Seven quantum particles joined as a network of 7 bonds: bounds from springs

Seven distinguishable particles of mass 1, except that number 3 has mass 4, move in the one-dimensional continuum at zero total momentum. They are bonded along 12, 23, 36, 37, 47, 56, 67, and H = Σpᵢ²/2mᵢ + Σ_bonds v(r), with ħ = 1. Bound the ground-state energy E for v = √r and v = r.

Bounds are rounded outwards (lower ones down, upper ones up), and the constants in their formulas in the safe direction. Percentages come from the printed numbers.

If the kinetic energy is at least Σap², with each p conjugate to its bond, then E is at least the sum of the lowest levels e(a) of ap² + v. The naive split divides each particle's 1/2m equally among its bonds. Any springs kr²/2 on the bonds give a split that wastes nothing: if their ground state has ⟨r²⟩ = (1/2)D on a bond, then a = kD²/2 and p = Σₗ⟨rₗ·r⟩pₗ/⟨r²⟩ (optimized Hall–Post). In the tables D, a and e are rounded down in turn, and sums count each bond of a row. For k = 1 the normal modes' z = ω² solve (z² − 3z + 1)(4z² − 15z + 10)(z² − 5z + 3) = 0, and are 0.382, 0.697, 0.867, 2.62, 2.88, 4.30, so Σω = ΣD ≈ 7.77.
bonds | naive a | D | a
12 | 1/2 + 1/4 = 3/4 | 1.34846 | 0.90917
23 | 1/4 + 1/24 = 7/24 | 1.01862 | 0.51879
36, 37 | 1/24 + 1/6 = 5/24 | 0.84249 | 0.35489
47, 56 | 1/2 + 1/6 = 2/3 | 1.31903 | 0.86992
67 | 1/6 + 1/6 = 1/3 | 1.08434 | 0.58789

For v = √r, scaling gives e(a) ≥ 1.05961 a^(1/5). The best springs obey k ∝ 1/D^(3/4), solved by iteration (0.05 s) and rounded.
bond | naive e | e at k = 1 | tuned k | D | a | e
12 | 1.0003 | 1.03962 | 0.6 | 1.7240 | 0.8916 | 1.03557
23 | 0.8281 | 0.92927 | 0.82 | 1.1363 | 0.5293 | 0.93301
36 (×2) | 0.7742 | 0.86132 | 1 | 0.8743 | 0.3822 | 0.87418
47 (×2) | 0.9770 | 1.03048 | 0.62 | 1.6511 | 0.8451 | 1.02453
67 | 0.8505 | 0.95280 | 0.8 | 1.1785 | 0.5555 | 0.94206
Summing over bonds gives E ≥ 6.1813 (naive), 6.70529 (k = 1) and 6.70806 (tuned k). Parabolas α + 0.891 kr²/2 that touch v lie above it, so envelope theory gives Σα + (1/2)Σω ≤ 4.7490 + 3.3526 × √0.891, and E ≤ 7.9137. A Gaussian with variances sD has ⟨H⟩ ≤ 0.83815/s + 6.1018 s^(1/4), so E ≤ 6.7664 at s = 0.619. Write it as exp(−ρ²/4s). Any function of this hyperradius ρ sees at most −0.55877∇² + 4.0255 √ρ in 6 dimensions, the operator that reproduces those terms, so E ≤ 6.7493.
Thus 6.70806 ≤ E ≤ 6.7493. Relative to the best upper bound, the three splits fall short by 8.4%, 0.65% and 0.61%, and the envelope misses by 17%. Tuning the springs closes 6% of the gap left at k = 1.

For v = r, scaling gives e(a) ≥ 1.01879 a^(1/3). The best springs obey k ∝ 1/√D, solved by iteration (0.05 s) and rounded.
bond | naive e | e at k = 1 | tuned k | D | a | e
12 | 0.9256 | 0.98696 | 0.74 | 1.55879 | 0.89903 | 0.98327
23 | 0.6756 | 0.81861 | 0.89 | 1.08630 | 0.52512 | 0.82193
36 (×2) | 0.6039 | 0.72129 | 1 | 0.86184 | 0.37138 | 0.73230
47 (×2) | 0.8899 | 0.97254 | 0.76 | 1.50112 | 0.85627 | 0.96743
67 | 0.7063 | 0.85346 | 0.87 | 1.14218 | 0.56749 | 0.84347
Summing over bonds gives E ≥ 5.2951 (naive), 6.04669 (k = 1) and 6.04813 (tuned k). Parabolas α + 1.75 kr²/2 that touch v lie above it, so envelope theory gives Σα + (1/2)Σω ≤ 2.3589 + 3.5598 × √1.75, and E ≤ 7.0681. A Gaussian with variances sD has ⟨H⟩ ≤ 0.88993/s + 6.1171 √s, so E ≤ 6.0802 at s = 0.439. Functions of its hyperradius see at most −0.59329∇² + 2.6031 ρ in 6 dimensions, so E ≤ 6.0702.
Thus 6.04813 ≤ E ≤ 6.0702. Relative to the best upper bound, the three splits fall short by 13%, 0.39% and 0.36%, and the envelope misses by 16%. Tuning the springs closes 6% of the gap left at k = 1.